Freezing one spin at a time: a lower bound for a pentagonal prism in the Hubbard model

The 10 sites have one orbital each, and the 15 bonds are 1–2–3–4–5, 6–7–8–9–10, 1–5, 1–6, 2–7, 3–8, 4–9, 5–10 and 6–10. The Hamiltonian is H = −t Σ hᵢⱼ + U Σ nᵢ↑nᵢ↓, where hᵢⱼ = Σσ (c†ᵢσ cⱼσ + h.c.) hops along a bond. Here t = −1 and U = 1, so energies are in units of |t|.

We bound E₀, the lowest energy of this finite lattice model with 10 electrons, from below using only 10×10 matrices.

Bounds are rounded outwards (lower ones down, upper ones up), unless marked “about”. Percentages come from the printed numbers.

The one-electron levels are −2.618 (twice), −0.618 (twice), −0.382 (twice), 1, 1.618 (twice) and 3, so 10 free electrons leave an open shell, with two in the two orbitals at −0.382. Minimizing the one-body part and the interaction separately gives about −13.71. From above, the best determinant found, with Sᶻ = 1, gives −11.308 and a Lanczos vector of spin 1 over 63,504 determinants gives E₀ ≤ −11.453, a correlation energy of 0.145.

Every multiplet has a state with five electrons of each spin. Write H = H↑ + H↓, where H↑ has the up spins' one-body terms and half of the interaction. The down electrons don't move in H↑ (a Falicov–Kimball model), so its minimum is found by freezing them on five sites, raising those by 0.5, and filling the lowest five levels. H↓ has the same minimum. There are 252 patterns, in 16 symmetry classes, and all were bounded in interval arithmetic in <0.01 s. These are the lowest eight and the highest two. A bond is cut if just one of its ends holds a frozen electron.

frozen on | equivalent patterns | bonds cut | moving electrons there | energy ≥
{1, 3, 4, 6, 8} | 20 | 9 | 1.89 | −5.8374
{1, 4, 5, 6, 8} | 20 | 9 | 1.86 | −5.8344
{2, 4, 5, 6, 8} | 10 | 13 | 1.77 | −5.8225
{1, 2, 4, 6, 8} | 20 | 11 | 1.88 | −5.8174
{1, 3, 5, 6, 7} | 20 | 9 | 1.84 | −5.8048
{1, 2, 3, 6, 8} | 10 | 7 | 1.95 | −5.7995
{2, 3, 4, 6, 8} | 20 | 9 | 1.94 | −5.7851
{1, 2, 4, 6, 7} | 10 | 7 | 2.03 | −5.7828
{2, 3, 4, 6, 7} | 20 | 7 | 2.11 | −5.7415
{1, 2, 3, 4, 5} | 2 | 5 | not unique | −5.6349

With {1, 3, 4, 6, 8} frozen, the filled levels are −2.426, −2.354, −0.448, −0.372 and −0.237, and the next is 0.038. Before rounding, the filled levels add up to the table's first energy, so E₀ ≥ 2×(−5.8374) = −11.6748. That closes 90% of the distance from −13.71 to the upper bound and leaves 153% of the correlation energy. A term Σ wᵢ(nᵢ↑ − nᵢ↓) can be moved from one half to the other, but all sites are equivalent and the bound is concave in w, so that gains nothing. For other U and electron numbers N the same steps give:

U | N | a lowest pattern at w = 0 | bonds cut | E₀ ≥ | E₀ ≤ (determinant)
−4 | 10 | {2, 4, 5, 6, 8} | 13 | −27.791 | −25.663
0.5 | 10 | {1, 3, 4, 6, 8} | 9 | −12.655 | −12.508
2 | 10 | {2, 4, 5, 6, 8} | 13 | −10.067 | −8.923
4 | 10 | {2, 4, 5, 6, 8} | 13 | −7.791 | −5.661
8 | 10 | {2, 4, 5, 6, 8} | 13 | −5.221 | −3.124
16 | 10 | {2, 4, 5, 6, 8} | 13 | −3.024 | −1.608
1 | 4 | {1, 2} | 4 | −10.124 | −10.072
1 | 6 | {1, 2, 6} | 5 | −11.129 | −10.908
1 | 8 | {3, 4, 6, 7} | 8 | −11.753 | −11.345
1 | 12 | {1, 3, 5, 6, 7, 9} | 12 | −11.032 | −10.872
1 | 14 | {1, 3, 4, 5, 6, 7, 8} | 7 | −7.744 | −7.572
1 | 16 | {1, 2, 3, 4, 6, 7, 8, 9} | 4 | −3.071 | −2.936